Contact forces on a line: energy bounds for ABC with masses 2 : 1 : 2

Particles on a continuous line, at zero total momentum, have H = Σpᵢ²/2mᵢ − Σgᵢⱼ δ(xᵢ − xⱼ), with ħ = 1, masses m_A = 2, m_B = 1 and m_C = 2, and couplings g_AC = 1, g_BC = 0 and g_AB = 1, 2 or 5. Bound the bottom E of the spectrum of ABC, and test its stability.

Bounds given as decimals are rounded outwards (lower ones down, upper ones up), and decimal values of ε down. Percentages come from the printed numbers.

Pairs. If the kinetic energy is shared out as Σaᵢⱼpᵢⱼ², with pᵢⱼ conjugate to xᵢ − xⱼ, each attractive pair contributes at least −g²/4a. With μ the reduced mass, the naive a = 1/(4μ) drops the pairs' overall motion, and Hall and Post's a = (mᵢ + mⱼ)/(2μΣm) does not. Their optimized version also mixes spectators' momenta into each pᵢⱼ (particles are numbered alphabetically). Percentages are gaps to the best upper bound, relative to its size.
For g_AB = 1, the attractive pairs AB and AC get a = (3/8, 1/4) and E ≥ −2/3 − 1 = −5/3 (95%), or a = (9/20, 2/5) and E ≥ −5/9 − 5/8 = −85/72 (38%). With p₁₂ = (p₁ − p₂)/2 + (27/76)p₃ and p₁₃ = (p₁ − p₃)/2 + (7/36)p₂, the shares can be a = (0.70423, 0.48517), rounded down, and E ≥ −0.8703 (1.7%).
For g_AB = 2, the attractive pairs AB and AC get a = (3/8, 1/4) and E ≥ −8/3 − 1 = −11/3 (96%), or a = (9/20, 2/5) and E ≥ −20/9 − 5/8 = −205/72 (52%). With p₁₂ = (p₁ − p₂)/2 + (7/27)p₃ and p₁₃ = (p₁ − p₃)/2 + (14/41)p₂, the shares can be a = (0.7384, 0.4568), rounded down, and E ≥ −1.902 (1.4%).
For g_AB = 5, the attractive pairs AB and AC get a = (3/8, 1/4) and E ≥ −50/3 − 1 = −53/3 (98%), or a = (9/20, 2/5) and E ≥ −125/9 − 5/8 = −1045/72 (63%). With p₁₂ = (p₁ − p₂)/2 + (3/16)p₃ and p₁₃ = (p₁ − p₃)/2 + (6/13)p₂, the shares can be a = (0.74933, 0.42219), rounded down, and E ≥ −8.933 (0.36%).

Orderings. Cut space into the orderings of the particles, and split each contact's g into shares y and y′ for the two orderings that meet there. In one ordering, give the particles numbers u that step up by y from left to right. Completing the squares |∂ᵢΨ + 2mᵢuᵢΨ|², with Σmu shifted to 0, absorbs those shares and leaves the energy ε = −2[Σmu² − (Σmu)²/Σm], so E ≥ min ε. One choice is y = g/2. Another is Barta's, 2mᵢuᵢ = −∂ᵢ ln ψ for ψ = exp(−Σκᵢⱼ|xᵢ − xⱼ|) with κ = μg, and then ε is ψ's local energy. Mirror images are counted together.
For g_AB = 1, κ = 2/3 (AB), 1 (AC) and 0 (BC).
ordering | ε for y = g/2 | 2mu from ψ | its ε
ABC | −3/5 | −5/3, 2/3, 1 | −7/6
ACB | −3/5 | −5/3, 1, 2/3 | −7/6
BAC | −7/5 | −2/3, −1/3, 1 | −1/2
Halving is limited by BAC, where u = (0, 1/2, 1) and E ≥ −2[5/2 − 3²/5] = −7/5 (64%). Barta's choice is limited by ABC, and gives E ≥ −7/6 (36%).
For g_AB = 2, κ = 4/3 (AB), 1 (AC) and 0 (BC).
ordering | ε for y = g/2 | 2mu from ψ | its ε
ABC | −12/5 | −7/3, 4/3, 1 | −5/2
ACB | −3/5 | −7/3, 1, 4/3 | −5/2
BAC | −3 | −4/3, 1/3, 1 | −7/6
Halving is limited by BAC, where u = (0, 1, 3/2) and E ≥ −2[13/2 − 5²/5] = −3 (60%). Barta's choice is limited by ABC, and gives E ≥ −5/2 (33%).
For g_AB = 5, κ = 10/3 (AB), 1 (AC) and 0 (BC).
ordering | ε for y = g/2 | 2mu from ψ | its ε
ABC | −15 | −13/3, 10/3, 1 | −21/2
ACB | −3/5 | −13/3, 1, 10/3 | −21/2
BAC | −63/5 | −10/3, 7/3, 1 | −43/6
Halving is limited by ABC, where u = (0, 5/2, 5/2) and E ≥ −2[75/4 − (15/2)²/5] = −15 (69%). Barta's choice is limited by ABC, and gives E ≥ −21/2 (18%).

Best shares. Maximizing min ε, with y + y′ ≥ g at each contact, is a convex problem, whose solution is rounded here. The last column compares its multipliers with the orderings' probabilities in the best one-term trial state, each rounded so that they add up to 1. For g_AB = 1:
ordering | y | ε | probability
ABC | 0.653, −0.08 | −0.8716 | 0.247 / 0.217
ACB | 0.572, 0.08 | −0.8687 | 0.358 / 0.319
BAC | 0.347, 0.428 | −0.8700 | 0.395 / 0.464
So E ≥ −0.8716, and with six decimals in y, E ≥ −0.8699 (1.7%, 0.06 s).
For g_AB = 2:
ordering | y | ε | probability
ABC | 1.08, −0.34 | −1.902 | 0.330 / 0.313
ACB | 0.74, 0.34 | −1.902 | 0.267 / 0.229
BAC | 0.92, 0.26 | −1.900 | 0.403 / 0.458
So E ≥ −1.902, and with six decimals in y, E ≥ −1.901 (1.4%, 0.02 s).
For g_AB = 5:
ordering | y | ε | probability
ABC | 2.52, −1.24 | −8.932 | 0.411 / 0.404
ACB | 1.28, 1.24 | −8.932 | 0.144 / 0.124
BAC | 2.48, −0.28 | −8.918 | 0.445 / 0.472
So E ≥ −8.932, and with six decimals in y, E ≥ −8.926 (0.28%, 0.01 s).

Upper bounds. The state exp(−Σ c × gap between neighbours) is continuous if each rate c depends only on the two groups that the gap separates, and an ordering then has weight Π1/c, as does its mirror image.
For g_AB = 1, ψ has c = 5/3 (A|BC), 2/3 (B|AC) and 1 (C|AB), and the weighted mean of its ε gives E ≤ −5/6. Rates (1.6, 0.75, 1.1) give −0.8476, and a sum of six such terms gives −0.8555 (0.9 s).
For g_AB = 2, ψ has c = 7/3 (A|BC), 4/3 (B|AC) and 1 (C|AB), and the weighted mean of its ε gives E ≤ −11/6. Rates (2.2, 1.5, 1.1) give −1.860, and a sum of six such terms gives −1.875 (1.0 s).
For g_AB = 5, ψ has c = 13/3 (A|BC), 10/3 (B|AC) and 1 (C|AB), and the weighted mean of its ε gives E ≤ −53/6. Rates (4.2, 3.6, 1.1) give −8.882, and a sum of six such terms gives −8.901 (0.7 s).

Result. The same method bounds the fragments, whose energies are the break-up thresholds. For g_AB = 1, −0.8699 ≤ E ≤ −0.8555. The thresholds obey E(AC) ≥ −1/2, E(AB) ≥ −1/3 and E(BC) ≥ 0, so ABC is stable by at least 0.35. For g_AB = 2, −1.901 ≤ E ≤ −1.875. The thresholds obey E(AB) ≥ −4/3, E(AC) ≥ −1/2 and E(BC) ≥ 0, so ABC is stable by at least 0.54. For g_AB = 5, −8.926 ≤ E ≤ −8.901. The thresholds obey E(AB) ≥ −25/3, E(AC) ≥ −1/2 and E(BC) ≥ 0, so ABC is stable by at least 0.56.